Freezing one spin at a time: a lower bound for a 15-site piece of the square lattice in the Hubbard model

The sites, with one orbital each, lie on a square grid:

 1   2   3   4   5   6       7   8
     9  10  11      12  13  14  15

The 17 nearest-neighbour bonds are 1–2–3–4–5–6, 7–8, 9–10–11, 12–13–14–15, 2–9, 3–10, 4–11, 6–12, 7–14 and 8–15. The Hamiltonian is H = −t Σ hᵢⱼ + Σ εᵢnᵢ + U Σ nᵢ↑nᵢ↓, where hᵢⱼ = Σσ (c†ᵢσ cⱼσ + h.c.) hops along a bond. Here t = 1 and U = 4, so energies are in units of t. The site energy εᵢ is −3 on site 2, and 0 elsewhere.

We bound E₀, the lowest energy of this finite lattice model with 12 electrons, from below using only 15×15 matrices.

Bounds are rounded outwards (lower ones down, upper ones up), unless marked “about”. Gaps and percentages come from the printed numbers.

The one-electron levels are −3.894, −2.203, −2.085, −1.573, −1.015, −0.535, 0 (three times), 0.384, 0.616, 1.106, 1.637, 2.191 and 2.370, so 12 free electrons close a shell below a gap of 0.535. Minimizing the one-body part and the interaction separately gives about −22.61. From above, the best determinant found, with Sᶻ = 1, gives −13.192 and a matrix-product state of bond dimension 200 gives E₀ ≤ −14.946, a correlation energy of 1.754.

Every multiplet has a state with six electrons of each spin. Write H = H↑ + H↓, where H↑ has the up spins' one-body terms and half of the interaction. The down electrons don't move in H↑ (a Falicov–Kimball model), so its minimum is found by freezing them on six sites, raising those by 2, and filling the lowest six levels. H↓ has the same minimum. There are 5,005 patterns, in 3,718 symmetry classes, and all were bounded in interval arithmetic in 0.2 s. These are the lowest eight and the highest two. A bond is cut if just one of its ends holds a frozen electron.

frozen on | equivalent patterns | bonds cut | moving electrons there | energy ≥
{1, 3, 7, 9, 11, 15} | 1 | 12 | 0.64 | −9.3807
{1, 3, 7, 8, 9, 11} | 2 | 10 | 0.56 | −9.3360
{1, 3, 5, 7, 9, 11} | 2 | 12 | 0.62 | −9.2931
{1, 3, 7, 9, 11, 12} | 2 | 12 | 0.61 | −9.2833
{1, 3, 5, 7, 9, 15} | 1 | 12 | 0.63 | −9.2633
{1, 3, 7, 9, 11, 14} | 2 | 11 | 0.61 | −9.2631
{1, 3, 7, 9, 12, 15} | 1 | 12 | 0.63 | −9.2559
{1, 3, 5, 7, 11, 15} | 1 | 12 | 0.68 | −9.2521
{2, 4, 6, 10, 12, 13} | 1 | 11 | 1.40 | −6.7156
{2, 4, 5, 6, 12, 13} | 1 | 6 | not unique | −6.7148

With {1, 3, 7, 9, 11, 15} frozen, the filled levels are −3.595, −1.908, −1.616, −1.175, −0.756 and −0.332, and the next is 0.268. Before rounding, the filled levels add up to the table's first energy, so E₀ ≥ 2×(−9.3807) = −18.7614. That closes 50% of the distance from −22.61 to the upper bound and leaves 218% of the correlation energy.

Nothing yet makes the frozen and the moving electrons share one density, as the two spins do at Sᶻ = 0 in any multiplet. Adding Σ wᵢ(nᵢ↑ − nᵢ↓) to H↑ and subtracting it from H↓ leaves H unchanged, and keeps the halves mirror images. A moving electron now pays wᵢ and a frozen one −wᵢ. The table gives mean densities per spin and site for the pattern above, each rounded on its own, and tuned values of w, with w₁ = 0.

equivalent sites | frozen | moving | trial state | w
1 | 1 | 0.03 | 0.36 | 0
2 | 0 | 0.92 | 0.64 | 1.11
3 | 1 | 0.12 | 0.31 | 0.05
4 | 0 | 0.57 | 0.42 | 0.2
5 | 0 | 0.45 | 0.42 | 0.14
6 | 0 | 0.51 | 0.43 | 0.16
7, 15 | 1 | 0.13 | 0.30 | 0.04
8 | 0 | 0.68 | 0.38 | 0.1
9 | 1 | 0.09 | 0.43 | 0.05
10 | 0 | 0.73 | 0.43 | 0.17
11 | 1 | 0.12 | 0.34 | 0.06
12 | 0 | 0.48 | 0.41 | 0.15
13 | 0 | 0.49 | 0.44 | 0.17
14 | 0 | 0.52 | 0.40 | 0.16

lowest patterns now | bonds cut | filled levels' sum ≥ | Σw over the pattern | energy ≥
{2, 5, 6, 7, 8, 13} | 9 | −6.1996 | 1.72 | −7.9196
{2, 5, 7, 10, 11, 12} | 12 | −6.2496 | 1.67 | −7.9196
{1, 7, 8, 11, 13, 14} | 6 | −7.3891 | 0.53 | −7.9191
{2, 7, 8, 11, 13, 14} | 8 | −6.2776 | 1.64 | −7.9176
{2, 5, 6, 7, 13, 14} | 8 | −6.1374 | 1.78 | −7.9174
{2, 3, 7, 8, 13, 14} | 7 | −6.2866 | 1.63 | −7.9166

So E₀ ≥ 2×(−7.9196) = −15.8392, and the gap shrinks by 77%, to 51% of the correlation energy. For other U and electron numbers N the same steps give:

U | N | a lowest pattern at w = 0 | bonds cut | E₀ ≥ | with tuned w | E₀ ≤ (determinant)
−4 | 12 | {2, 4, 6, 8, 10, 14} | 16 | −39.289 | −38.605 | −36.635
0.5 | 12 | {1, 3, 7, 9, 11, 15} | 12 | −21.921 | −21.282 | −21.204
2 | 12 | {1, 3, 7, 9, 11, 15} | 12 | −20.295 | −18.202 | −17.136
8 | 12 | {1, 3, 7, 8, 9, 11} | 10 | −17.141 | −13.829 | −10.128
16 | 12 | {1, 7, 8, 9, 11, 15} | 7 | −16.126 | −12.834 | −9.440
4 | 6 | {5, 6, 12} | 2 | −16.033 | −14.095 | −12.909
4 | 8 | {1, 9, 12, 13} | 5 | −18.223 | −16.041 | −14.297
4 | 10 | {1, 3, 7, 8, 9} | 8 | −19.219 | −16.498 | −14.240
4 | 14 | {1, 3, 5, 8, 9, 11, 14} | 15 | −16.909 | −14.572 | −11.814
4 | 16 | {3, 4, 5, 8, 9, 11, 12, 14} | 13 | −12.673 | −11.776 | −9.133
4 | 18 | {4, 5, 6, 8, 9, 10, 12, 13, 14} | 9 | −6.534 | −5.203 | −2.763